The transverse-field Ising model on a 7-site fragment of the face-centred cubic lattice, at Γ = 1

With Pauli matrices on 7 sites, H = C − Γ Σ Xᵢ and C = Σ J ZᵢZⱼ over 10 bonds:
J = 1 on 1–2, 1–3, 1–5, 1–6, 2–4, 2–5, 3–4, 3–6, 5–7, 6–7
Bound the lowest energy E₀.

Bounds are rounded outwards (lower ones down, upper ones up), and the values g(b) are rounded down before they are summed. Errors come from the printed bounds.

C is least, −6, in 6 configurations, such as {4,5,6} down, which frustrates 1–2, 1–3. So −6 − 7×1 = −13 ≤ E₀ ≤ −7, the energy with every X = 1. Give each site half of its bonds' energy, of size at most ½Σ|J|. Xᵢ anticommutes with that, so E₀ ≥ −2×√(1² + 1²) − 4×√(1² + 1.5²) − √(1² + 2²) ≥ −12.276. That ignores frustration. Sharing out only 0.5C, and bounding the rest by C's minimum, E₀ ≥ −0.5×6 − 2×√(1² + 0.5²) − 4×√(1² + 0.75²) − √(1² + 1²) ≥ −11.651.

No off-diagonal element is positive, so E₀ ≥ min Hψ/ψ over configurations, for any ψ > 0 (Barta). Take ψ = r^(C/2) with r = 0.7. If flipping site i raises C by 2bᵢ, then Hψ/ψ = Σ g(bᵢ) with g(b) = −b/2 − 0.7ᵇ, which is at least −2.241 at b = 4, −1.843 at 3, −1.49 at 2, −1.2 at 1, −1 at 0, −0.929 at −1, −1.041 at −2, −1.416 at −3, −2.165 at −4. The worst configuration at each value of C:
C | configurations | down spins of the worst | Hψ/ψ
−6 | 6 | {4,5,6} | 2g(3) + 2g(2) + 2g(1) + g(0) ≥ −10.066
−4 | 16 | {2,3,5} | g(3) + 2g(2) + 2g(1) + g(0) + g(−1) ≥ −9.152
−2 | 28 | {2,3} | 2g(3) + g(2) + g(0) + 2g(−1) + g(−2) ≥ −9.075
0 | 32 | {4,5} | g(3) + g(2) + g(1) + g(0) + g(−1) + g(−2) + g(−3) ≥ −8.919
2 | 24 | {1,2,3,5,6} | 2g(2) + 4g(−1) + g(−4) ≥ −8.861
4 | 16 | {2} | g(3) + g(0) + g(−1) + 2g(−2) + 2g(−3) ≥ −8.686
6 | 4 | {4} | g(2) + 2g(−1) + g(−2) + 2g(−3) + g(−4) ≥ −9.386
10 | 2 | {} | 2g(−2) + 4g(−3) + g(−4) ≥ −9.911
So Barta's bound is E₀ ≥ −10.066.

The eigenvector certifies −9.13265 ≤ E₀ ≤ −9.13264. It has mean X ≈ 0.74, and weight ≈ 0.42 on the 6 minima of C. Optimized Barta and Rayleigh bounds, with sizes counted after symmetry, and errors from that upper end relative to the 2.13264 that it gains below −7:
  log ψ ∝ C (1 parameter): −10.053 (43%) and −9.042 (4.3%)
  a weight per bond (3 parameters): −9.735 (28%) and −9.068 (3.0%)
  + ZᵢZⱼ at distance 2 (7 parameters): −9.205 (3.4%) and −9.1300 (0.12%)
  + all ZᵢZⱼ (8 parameters): −9.195 (2.9%) and −9.1307 (0.091%)
  + any function of each bᵢ (11 parameters): −9.178 (2.1%) and −9.1314 (0.058%)
Minimizing ⟨H⟩ subject only to ⟨O†O⟩ ≥ 0 needs no enumeration. It gives −9.465 (16%; 27 moments) with O spanned by 1 and single Paulis, −9.449 (15%; 48 moments) with bond ZZ too and −9.1395 (0.32%; 230 moments) with all bond strings.

The two simple lower bounds at other fields, each retuned, with wC shared out among the sites and the rest bounded by C's minimum:
Γ | w | anticommutation ≥ | r | Barta ≥ | E₀ ≤
0.25 | 0.15 | −7.42 | 0.48 | −6.67 | −6.36
3 | 1 | −23.35 | 0.8604 | −22.43 | −21.77
10 | 1 | −70.75 | 0.9525 | −70.49 | −70.24